Temple's bound as a function of the coupling for a hindered plane rotor

A plane rotor has H = −d²/dθ² + V with V = gP and P = cos 2θ, on 2π-periodic functions and in units of its rotational constant. E₀ is its lowest energy. Enclose E₀ by explicit functions of a small g ≥ 0.

Bounds are rounded outwards (lower ones down, upper ones up). Percentage gaps come from the rounded numbers as printed.

The ground state has no node, so work among states even in θ. Put c = cos θ ∈ [−1, 1].

At g = 0, φ = 1 has energy 0 and the next level is 1. As
  P + 1 = 2c² ≥ 0
the next level stays at or above 1 − g. Averaging over the normalized measure, ⟨cⁿ⁺²⟩/⟨cⁿ⟩ = (n + 1)/(n + 2) and odd moments vanish, so ⟨c²⟩ = 1/2, ⟨c⁴⟩ = 3/8, ⟨c⁶⟩ = 5/16 and ⟨c⁸⟩ = 35/128. Then
  ⟨P⟩ = ⟨2c² − 1⟩ = 1 − 1 = 0
  ⟨P²⟩ = ⟨4c⁴ − 4c² + 1⟩ = 3/2 − 2 + 1 = 1/2
so for g < 1, Temple's inequality puts E₀ between η = 0 and η − (1/2)g²/(1 − g).

The state ψ = (1 + gh)φ with h = 1/4 − c²/2 has ⟨h⟩ = 0 and cancels the first order, leaving (H − η)ψ = g²Rφ with R = Ph = −c⁴ + c² − 1/4. Here
  ⟨h²⟩ = ⟨c⁴/4 − c²/4 + 1/16⟩ = 3/32 − 1/8 + 1/16 = 1/32
  ⟨R⟩ = ⟨−c⁴ + c² − 1/4⟩ = −3/8 + 1/2 − 1/4 = −1/8
  ⟨hR⟩ = ⟨c⁶/2 − 3c⁴/4 + 3c²/8 − 1/16⟩ = 5/32 − 9/32 + 3/16 − 1/16 = 0
  ⟨R²⟩ = ⟨c⁸ − 2c⁶ + 3c⁴/2 − c²/2 + 1/16⟩ = 35/128 − 5/8 + 9/16 − 1/4 + 1/16 = 3/128
So the squared norm is N = 1 + g²/32, and the form of H − η is q = −g²/8. With Δ = 1 − g, Temple's inequality reads (Δq − g⁴⟨R²⟩)/(ΔN − q) ≤ E₀ − η ≤ q/N while ΔN > q, that is
  (−g²/8 + g³/8 − 3g⁴/128)/(1 − g + 5g²/32 − g³/32) ≤ E₀ − η ≤ (−g²/8)/(1 + g²/32)
Both sides start with the second-order term −g²/8.

At three couplings, the last bounds on E₀ and their gap as a share of the second-order term are
g | lower | upper | numerical (uncertified) | size of that term | gap
1/10 | −0.00125048 | −0.00124960 | −0.00124966 | 0.00125 | 0.070%
1/4 | −0.007838 | −0.007797 | −0.007799 | 0.00781 | 0.52%
1/2 | −0.03194 | −0.03100 | −0.03104 | 0.0313 | 3.0%